Is there a bond in the 6fφ state of LiH³⁺?

An electron in ℝ³ has H = −½Δ − 3/r_A − 1/r_B in atomic units, with A and B fixed R apart. In ξ = (r_A+r_B)/R and η = (r_B−r_A)/R, the level that becomes 6f in the united atom, 6fφ, has axial angular momentum m = 3, 2 nodes in ξ and no node in η. With its energy E(R), does W = E + 3/R have a well, or dip under its limit at infinite R?

Bounds are rounded outwards (lower ones down, upper ones up), with distances after "good to" rounded up. The percentage and the limit on t come from the printed numbers, and are rounded down.

At large R, 6fφ becomes A's n = 6 parabolic state with n₁ = 2, n₂ = 0, at −1/8. There W ≈ −1/8 + 2/R + 6/R² + 22/R³ (uncertified), which repels at long range through the charges 1 and 2 of the fragments.

With E = −2p²/R², 2r_Ar_B(H−E) is the sum of X = −∂(ξ²−1)∂ + 9/(ξ²−1) + p²(ξ²−1) − 4Rξ on ξ > 1 and Y = −∂(1−η²)∂ + 9/(1−η²) + p²(1−η²) − 2Rη on |η| < 1. X's third eigenvalue α and Y's lowest β grow with p and cancel at the level, so 6fφ lies above a trial energy exactly when α + β > 0 there. On Laguerre and Legendre series, X and Y are diagonal plus a sum of squares. Dropping the squares beyond a cut gives exact floors under α and β, and zeroing the coefficients beyond it gives ceilings. At R = 135, cuts at N Laguerre and L Legendre terms give:
N | L | W ≥ | W ≤ | above −1/8?
4 | 12 | −0.1636 | −0.1019 | undecided
4 | 14 | −0.1405 | −0.1065 | undecided
4 | 16 | −0.1212 | −0.1087 | yes
4 | 18 | −0.1120 | −0.1095 | yes
4 | 20 | −0.1102 | −0.1097 | yes
4 | 23 | −0.1099 | −0.1098 | yes

By the virial theorem the product RE falls as R grows, with slope −⟨−½Δ⟩. So a floor under E at R keeps W ≥ −1/8 inwards as far as (RE + 3)/(−1/8). From R = 150:
E(150) ≥ −0.132, so RW ≥ 150×(−0.132) + 3 = −16.8, good to 135.
E(135) ≥ −0.133, so RW ≥ 135×(−0.133) + 3 = −14.955, good to 120.
E(120) ≥ −0.133, so RW ≥ 120×(−0.133) + 3 = −12.96, good to 104.
E(104) ≥ −0.135, so RW ≥ 104×(−0.135) + 3 = −11.04, good to 89.
E(89) ≥ −0.136, so RW ≥ 89×(−0.136) + 3 = −9.104, good to 73.
E(73) ≥ −0.138, so RW ≥ 73×(−0.138) + 3 = −7.074, good to 57.
E(57) ≥ −0.141, so RW ≥ 57×(−0.141) + 3 = −5.037, good to 41.
E(41) ≥ −0.146, so RW ≥ 41×(−0.146) + 3 = −2.986, good to 24.
E(24) ≥ −0.158, so RW ≥ 24×(−0.158) + 3 = −0.792, good to 7.
E(7) ≥ −0.193, so RW ≥ 7×(−0.193) + 3 = 1.649, which isn't negative.
These 10 steps (70 ms) prove W ≥ −1/8 for all R ≤ 150. They exclude neither a well above −1/8 nor one beyond 150. The 2/R alone would allow steps of 2/(1/8) ≈ 16; the first is 15, and the shortest but the last 15.

At R = 135, E ≤ −0.13207 lies at least 0.00707 under −1/8, which is at least 31.8% of the repulsion 3/135. Multiplying both charges by t and dividing R by t multiplies E by t² and the repulsion by t³, so 6fφ would dip under its limit for t < 0.318.